Free energy of the three-state Potts antiferromagnet on a two-dimensional net with coordination 2, 4 and 6

The infinite net has sites A, B, C and D in each cell (x,y). The bonds are A–B, A–B(−1,0), A–C, A–C(0,−1), A–D, A–D(−1,−1), C–D, C–D(−1,0) and their translates, where a bare letter means cell 0. Each site has one of the colours a, b, c, and δᵢⱼ is 1 for equal colours and 0 otherwise. The Boltzmann weight has a factor (1/2)^δᵢⱼ for each bond. Z sums these weights on a box of N sites with free boundaries. Bound p = lim (ln Z)/N, which is −βf per site.

Bounds are rounded outwards (lower ones down, upper ones up). Gaps and percentages come from the printed numbers.

The best product state found is uniform. By Gibbs–Bogoliubov, p is at least any state's entropy plus its mean log weight, here ln 3 + (2/3) ln(1/2), so p ≥ 0.6365.

Order the sites by y, then x, then letter, and write the weight as a product of one factor W per site, which depends on that site and on a few earlier ones, its shield. Summing over the last site turns its W into a number R(shield), and so on backwards, so each site multiplies Z by between min R and max R. Moving a positive factor from some sites in one W to their translates in another leaves p unchanged, and can make R more even. Each site is numbered 0, and its shield 1, 2, … is the first k of its list, but always includes those before the semicolon, with which it interacts.
A: B(−1,0), C(0,−1), D(−1,−1); D(−1,0), C(1,−1), D(0,−1), C(2,−1), D(1,−1)
B: A; C(1,−1), D(0,−1), C(2,−1), D(1,−1), D(−1,0), C(3,−1), D(2,−1)
C: A, D(−1,0); B, C(1,−1), D(0,−1), C(−1,0), D(−2,0), C(2,−1)
D: C, A; B, C(1,−1), D(0,−1), D(−1,0), C(2,−1), D(1,−1)
Shield states are listed up to permuting the colours.

With nothing moved, only the sites that interact with site 0 matter.
A: W = (1/2)^(δ₀₁ + δ₀₂ + δ₀₃), so R(aaa) = 1/8 + 2 = 17/8, R(aab) = R(aba) = R(abb) = 1/4 + 1/2 + 1 = 7/4, R(abc) = 3×1/2 = 3/2.
B: W = (1/2)^δ₀₁, and R = 1/2 + 2 = 5/2 always.
C: W = (1/2)^(δ₀₁ + δ₀₂), so R(aa) = 1/4 + 2 = 9/4, R(ab) = 2×1/2 + 1 = 2.
D: W = (1/2)^(δ₀₁ + δ₀₂), so R(aa) = 1/4 + 2 = 9/4, R(ab) = 2×1/2 + 1 = 2.
Hence 3/2 × 5/2 × 2 × 2 ≤ e^(4p) ≤ 17/8 × 5/2 × 9/4 × 9/4, and 0.677 ≤ p ≤ 0.823.

At k = 1, move factors from 2,3 of A to 0,2 of C and 1,2 of D to 0,1 of C.
A: W = (1/2)^(δ₀₁ + δ₀₂ + δ₀₃) · (5/6)^δ₂₃, so R(aaa) = 5/48 + 2×5/6 = 85/48, R(aab) = R(aba) = 1/4 + 1/2 + 1 = 7/4, R(abb) = 5/12 + 5/24 + 5/6 = 35/24, R(abc) = 3×1/2 = 3/2.
B: W = (1/2)^δ₀₁, and R = 1/2 + 2 = 5/2 always.
C: W = (1/2)^(δ₀₁ + δ₀₂) · (6/5)^δ₀₂ · (9/8)^δ₀₁, so R(aa) = 27/80 + 2 = 187/80, R(ab) = 9/16 + 3/5 + 1 = 173/80.
D: W = (1/2)^(δ₀₁ + δ₀₂) · (8/9)^δ₁₂, and R = 2/9 + 2×8/9 = 2 always.
Hence 35/24 × 5/2 × 173/80 × 2 ≤ e^(4p) ≤ 85/48 × 5/2 × 187/80 × 2, and 0.689 ≤ p ≤ 0.758.

At k = 3, move factors from 1,2 of A to 0,2 of B; 1,3 of A to 0,3 of B; 2,3 of A to 0,2 of C and 1,2 of D to 0,1 of C.
A: W = (1/2)^(δ₀₁ + δ₀₂ + δ₀₃) · (8/9)^(δ₁₂ + δ₁₃ + δ₂₃), so R(aaa) = 64/729 + 2×512/729 = 1088/729, R(aab) = R(aba) = R(abb) = 2/9 + 4/9 + 8/9 = 14/9, R(abc) = 3×1/2 = 3/2.
B: W = (1/2)^δ₀₁ · (9/8)^(δ₀₂ + δ₀₃), so R(aaa) = 81/128 + 2 = 337/128, R(aab) = R(aba) = 9/16 + 9/8 + 1 = 43/16, R(abb) = 1/2 + 81/64 + 1 = 177/64, R(abc) = 1/2 + 2×9/8 = 11/4.
C: W = (1/2)^(δ₀₁ + δ₀₂) · (9/8)^(δ₀₁ + δ₀₂), so R(aaa) = R(aab) = 81/256 + 2 = 593/256, R(aba) = R(abb) = R(abc) = 2×9/16 + 1 = 17/8.
D: W = (1/2)^(δ₀₁ + δ₀₂) · (8/9)^δ₁₂, and R = 2/9 + 2×8/9 = 2 always.
Hence 1088/729 × 337/128 × 17/8 × 2 ≤ e^(4p) ≤ 14/9 × 177/64 × 593/256 × 2, and 0.703 ≤ p ≤ 0.749.

At k = 4, move factors from 1,2 of A to 0,2 of B; 1,3 of A to 0,3 of B; 2,3 of A to 0,2 of C; 1,2 of C to 0,4 of A and 1,2 of D to 0,1 of C.
A: W = (1/2)^(δ₀₁ + δ₀₂ + δ₀₃) · (9/10)^(δ₁₂ + δ₁₃ + δ₂₃) · (12/11)^δ₀₄, so R(aaaa) = 0.099 + 2×0.729 = 1.557, R(aaab) = 0.091 + 0.795 + 0.729 = 1.615, R(aaba) = R(abaa) = R(abbb) = 0.245 + 0.450 + 0.900 = 1.595, R(aabb) = R(abab) = R(abba) = 0.225 + 0.491 + 0.900 = 1.616, R(aabc) = R(abac) = R(abbc) = 0.225 + 0.450 + 0.982 = 1.657, R(abca) = R(abcb) = R(abcc) = 0.545 + 2×0.500 = 1.545.
B: W = (1/2)^δ₀₁ · (10/9)^(δ₀₂ + δ₀₃), so R(aaaa) = R(aaab) = 50/81 + 2 = 212/81, R(abba) = R(abbb) = R(abbc) = 1/2 + 100/81 + 1 = 443/162, R(abca) = R(abcb) = R(abcc) = 1/2 + 2×10/9 = 49/18, and otherwise R = 8/3.
C: W = (1/2)^(δ₀₁ + δ₀₂) · (10/9)^δ₀₂ · (11/12)^δ₁₂ · (9/8)^δ₀₁, so R(aaaa) = R(aaab) = R(aaba) = R(aabb) = R(aabc) = 55/192 + 2×11/12 = 407/192, and otherwise R = 305/144.
D: W = (1/2)^(δ₀₁ + δ₀₂) · (8/9)^δ₁₂, and R = 2/9 + 2×8/9 = 2 always.
Hence, rounding outwards, 1.545 × 212/81 × 305/144 × 2 ≤ e^(4p) ≤ 1.657 × 443/162 × 407/192 × 2, and 0.710 ≤ p ≤ 0.739.

Next, arbitrary moved factors are optimized for each side separately, the lower one by a local search. The upper bound is then the Markov entropy decomposition, which replaces the entropy per site by that of a site given its shield. Gaps are relative to Δ = p − 0.6365, the gain over uniformly random states, which is 0.0892 at the midpoint of the best bounds.
k | shield states | p ≥ | p ≤ | gap/Δ | time
1 | 10 | 0.694 | 0.755 | 68% | 0.1 s
2 | 11 | 0.702 | 0.755 | 59% | 0.1 s
3 | 20 | 0.714 | 0.745 | 35% | 0.1 s
4 | 56 | 0.719 | 0.732 | 15% | 0.2 s
5 | 164 | 0.7226 | 0.7286 | 6.7% | 0.2 s
6 | 488 | 0.7249 | 0.7266 | 1.9% | 0.4 s
7 | 1,460 | 0.72536 | 0.72610 | 0.83% | 1 s
8 | 4,376 | 0.72556 | 0.72592 | 0.40% | 8 s

The Bethe approximation, 0.7340, lies 9.1% of Δ above the best upper bound. At k = 6, the upper bound is 0.823 with nothing moved, no better with one-site factors, 0.7302 with pairs, 0.7267 with triples and 0.7266 with four-site factors, as with all factors.

The local distribution that attains the k = 8 upper bound has, uncertified, ⟨δᵢⱼ⟩ = 0.215, against 0.333 in the product state. With the weight (1/2)^(δᵢⱼ) changed to w^(δᵢⱼ), the bounds on p are these.
w | product state ≥ | k = 6 ≥ | k = 6 ≤
1/5 | 0.228 | 0.413 | 0.436
1/3 | 0.374 | 0.5674 | 0.5750
2/5 | 0.487 | 0.6338 | 0.6381
1/2 | 0.636 | 0.7249 | 0.7266
3/5 | 0.758 | 0.80845 | 0.80898
2/3 | 0.828 | 0.86096 | 0.86119
4/5 | 0.949 | 0.960251 | 0.960274